Exactly solvable pieces for the spin-1/2 Heisenberg model on a modulated diamond lattice, J = (1, 1, −1, 1/2)

Spins 1/2 sit on an infinite diamond lattice with a periodic pattern of couplings. Its 3D cell has four sites (A, B1, B2, C), and C(0,0,−1) is C shifted by (0,0,−1) cells. Each cell's eight bonds form four symmetry classes:
class 1, J₁ = 1: A–B1, A–B2 (making three-site paths)
class 2, J₂ = 1: B1–C, B2–C(0,0,−1) (making three-site paths)
class 3, J₃ = −1: A–B1(−1,0,0), A–B2(0,−1,0) (making three-site paths)
class 4, J₄ = 1/2: B1–C(0,−1,0), B2–C(−1,0,−1) (making three-site paths)
H = Σ J Sᵢ·Sⱼ counts each bond once, with ħ = 1. Bound the ground-state energy per site, e.

Decimal bounds are rounded outwards (lower ones down, upper ones up). Gaps and percentages come from the printed numbers.

Let cₖ be the mean of ⟨S·S⟩ over class k. The classes have 1/2, 1/2, 1/2 and 1/2 bonds per site, so e = (1/2)c₁ + (1/2)c₂ − (1/2)c₃ + (1/4)c₄. An operator inequality on a small piece, averaged over its symmetry copies, constrains c₁, c₂, c₃ and c₄ in any state. Minimizing e under such constraints gives a lower bound. A piece's sites are numbered as listed, and a sum of spins shares its letter with its quantum number.

Single bonds allow −3/4 ≤ c₁, c₂, c₃, c₄ ≤ 1/4, so e ≥ −17/16, with the optimum c = (−3/4, −3/4, 1/4, −3/4).

Stars.
(a) On the two-arm star {B1, A, C}, K = S₂+S₃ and T = S₁+K give S₁·K = (1/2)T(T+1) − (1/2)K(K+1) − 3/8, with minimum −1 at (K, T) = (1, 1/2) (next 0 at (0, 1/2), then 1/2 at (1, 3/2)). Its bonds 1–2 (class 1) and 1–3 (class 2) give c₁ + c₂ ≥ −1, which the last optimum's −3/2 violates.
(b) On the three-arm star {B1, A, C, C(0,−1,0)}, K = S₂+S₃+S₄ and T = S₁+K give S₁·K = (1/2)T(T+1) − (1/2)K(K+1) − 3/8, with minimum −5/4 at (K, T) = (3/2, 1) (next −3/4 at (1/2, 0), then 1/4 at (1/2, 1)). Its bonds 1–2 (class 1), 1–3 (class 2) and 1–4 (class 4) give c₁ + c₂ + c₄ ≥ −5/4, which the last optimum's −9/4 violates.
By c₃ ≤ 1/4, (a) and (b), e = (1/2)(−c₃) + (1/4)(c₁ + c₂) + (1/4)(c₁ + c₂ + c₄) ≥ −1/8 − 1/4 − 5/16 = −11/16, now at c = (−1/2, −1/2, 1/4, −1/4).

Trial states give upper bounds.
Point the spins in a plane, with A at 0°, B1 at 150°, B2 at 150°, C at 0°, and turn them by 120°, 120° and 0° per cell along the three axes. Then c₁ = (1/4)cos 150°, c₂ = (1/4)cos 150°, c₃ = (1/4)cos 30° and c₄ = (1/4)cos 90°, so e ≤ −0.3247.
Put B1 and B2 down and A and C up, reversing with each step along the first or second axis. Then 2 of 2, 2 of 2, 0 of 2 and 0 of 2 bonds are antiparallel, so c = (−1/4, −1/4, 1/4, 1/4) and e ≤ −5/16 = −0.3125.
On each antiparallel bond, with i up and j down, now apply exp(−2iθ SˣᵢSʸⱼ), and write s = sin θ, u = cos θ. These gates commute, and a partner of spin S shortens a site's mean spin by u^(2S). Summing 2S over a site's partners gives m = 2. With g = uᵐ⁻¹, a gated bond's ⟨S·S⟩ is multiplied by gᵢgⱼ + s(gᵢ + gⱼ), and any other's by u^(2S) for each partner that its ends don't share:
  c₁ = −(1/4)u² − (1/2)su
  c₂ = −(1/4)u² − (1/2)su
  c₃ = (1/4)u⁴
  c₄ = (1/4)u⁴
At s = 0.46, c ≈ (−0.4013, −0.4013, 0.1554, 0.1554) and e ≤ −0.4401.
Or isolate the bonds {A, B2} and {B1, C}, repeated in every cell. Rotation-averaged ground states make all other bonds vanish. So e ≤ (−2 × 3/4)/4 = −3/8 = −0.375.

Each row keeps the pieces above it, except in the last column. Gaps run from the exact fractions above to the −0.4401 of the gated state, relative to its magnitude.
pieces added | inequalities kept for these pieces (the strongest for each left side) | e ≥ | gap | e ≥ from these and single bonds
single bonds | 8 | −1.0625 | 141% | −1.0625
stars | 19 | −0.6875 | 56% | −0.6875
Of the inequalities kept in all rows together, 17 aren't printed above, as no bound in the table needs them.

So −0.6875 ≤ e ≤ −0.4401. The gated state leaves slack 0.0946 in c₃ ≤ 1/4, 0.1974 in (a) and 0.6028 in (b). Multiplied by 1/2, 1/4 and 1/4, that is 19%, 20% and 61% of the gap of 0.2474. With e ≤ −0.4401, the inequalities above force c₃ ≥ −0.245.